The lowest band of a two-dimensional electron in a reversing magnetic field

H = −∂²/∂x² + (−i∂/∂y − A(x))² acts in the continuum plane. The field B = A′ is −2 for x < 0, 0 for 0 < x < 0.5 and 1 for x > 0.5, and A(0) = 0. Enclose E, the bottom of the spectrum.

Bounds are rounded outwards (lower ones down, upper ones up), and the least values of G and the parabolas' minima are rounded down. Gaps come from the printed numbers.

Here A = −2x, 0 and x − 0.5 in turn. For ψ = e^(iky)f(x), the potential for f is (A − k)², with lowest level E(k). The commutator of the two velocities gives H ≥ −B ≥ −1. Dropping the field altogether gives 0.

From above, take f = 21 + 8x − 4x² on −1.5 < x < 3.5, and 0 elsewhere.
x | ∫f² | ∫f′² | ∫Af² | ∫A²f²
−1.5 to 0 | 1359/5 | 312 | 4563/20 | 10287/35
0 to 0.5 | 3859/15 | 56/3 | 0 | 0
0.5 to 3.5 | 5688/5 | 336 | 5724/5 | 57024/35
The best k is ⟨A⟩ ≈ 0.8238, with energy 0.4000 + 1.1539 − 0.6786, so E ≤ 0.876.

At k = 0.6, for any continuous F, expanding ∫(f′ + Ff)² ≥ 0 bounds E(k) by the least of G = F′ − F² + (A − 0.6)².
x | F | G | least
below −1 | 0.08 + 1.8x | 2.1536 + 2.112x + 0.76x² | 0.686
−1 to −0.75 | −0.04 + 1.68x | 2.0384 + 2.5344x + 1.1776x² | 0.681
−0.75 to −0.5 | −0.13 + 1.56x | 1.9031 + 2.8056x + 1.5664x² | 0.680
−0.5 to −0.25 | −0.25 + 1.32x | 1.6175 + 3.06x + 2.2576x² | 0.651
−0.25 to 0 | −0.33 + x | 1.2511 + 3.06x + 3x² | 0.673
0 to 0.25 | −0.33 + 0.4x | 0.6511 + 0.264x − 0.16x² | 0.651
0.25 to 0.5 | −0.32 + 0.36x | 0.6176 + 0.2304x − 0.1296x² | 0.667
0.5 to 0.75 | −0.42 + 0.56x | 1.5936 − 1.7296x + 0.6864x² | 0.682
0.75 to 1 | −0.51 + 0.68x | 1.6299 − 1.5064x + 0.5376x² | 0.661
1 to 1.25 | −0.59 + 0.76x | 1.6219 − 1.3032x + 0.4224x² | 0.652
1.25 to 1.5 | −0.69 + 0.84x | 1.5739 − 1.0408x + 0.2944x² | 0.675
1.5 to 1.75 | −0.69 + 0.84x | 1.5739 − 1.0408x + 0.2944x² | 0.654
1.75 to 2 | −0.69 + 0.84x | 1.5739 − 1.0408x + 0.2944x² | 0.654
2 to 2.25 | −0.69 + 0.84x | 1.5739 − 1.0408x + 0.2944x² | 0.669
2.25 to 2.5 | −0.6 + 0.8x | 1.65 − 1.24x + 0.36x² | 0.682
above 2.5 | −1.1 + x | 1 | 1.000
So E(0.6) ≥ 0.651, against an uncertified estimate of 0.738.

Outside −4 ≤ k ≤ 4, |A − k| ≥ 4 for 0 ≤ x ≤ 0.5. Any zero of A − k then has 2.5 magnetic lengths of uniform field on each side. Cut out with Neumann ends, that oscillator starts above 0.98|B|, and the potential is higher everywhere else, so E(k) ≥ 0.98. In between, E(k) − k² is a minimum of functions linear in k, so it's concave and lies above its chords. Fine step potentials bound E(k) at each node:
k | E(k) ≥ | parabola below E back to the last node (rounded) | its minimum
−4 | 19.080 | – | –
0 | 0.996 | k² − 0.5210k + 0.9960 | 0.996 at 0
0.5 | 0.746 | k² − 1.0000k + 0.9960 | 0.746 at 0.5
0.6 | 0.737 | k² − 1.1900k + 1.0910 | 0.736 at 0.60
0.7 | 0.739 | k² − 1.2800k + 1.1450 | 0.735 at 0.64
1 | 0.799 | k² − 1.5000k + 1.2990 | 0.736 at 0.75
1.7 | 0.974 | k² − 2.4500k + 2.2490 | 0.748 at 1.23
2.5 | 0.999 | k² − 4.1688k + 5.1709 | 0.826 at 2.08
3.2 | 0.999 | k² − 5.7000k + 8.9990 | 0.876 at 2.85
4 | 0.999 | k² − 7.2000k + 13.7990 | 0.839 at 3.60
The weakest stretch, 0.6 to 0.7, gives E ≥ 0.735.

Finite elements at k = 0.628 give E ≤ 0.73717. Adding nodes where the bound is weakest, with each E(k) bounded to five places:
nodes | weakest k | lower | gap/max abs(B) | seconds
2 | 1.13 | −7.3 | 4.0 | 0.8
4 | 1.68 | 0.33 | 0.20 | 1
7 | 0.60 | 0.638 | 0.050 | 2
11 | 0.62 | 0.73694 | 1.2e-4 | 4
12 | 0.63 | 0.73706 | 5.5e-5 | 4
With 12 nodes, the parabolas stay above the unrounded upper bound outside [0.6, 0.7], so any minimizing k lies there.

At k = 0.628, ⟨x⟩ ≈ 0.74, ⟨(A − k)²⟩ ≈ 0.348 and E″ ≈ 1.1, and the regions hold 0.1955, 0.1933 and 0.6112 of the state (uncertified). The band dips at least 0.262 below the bulk Landau level 1.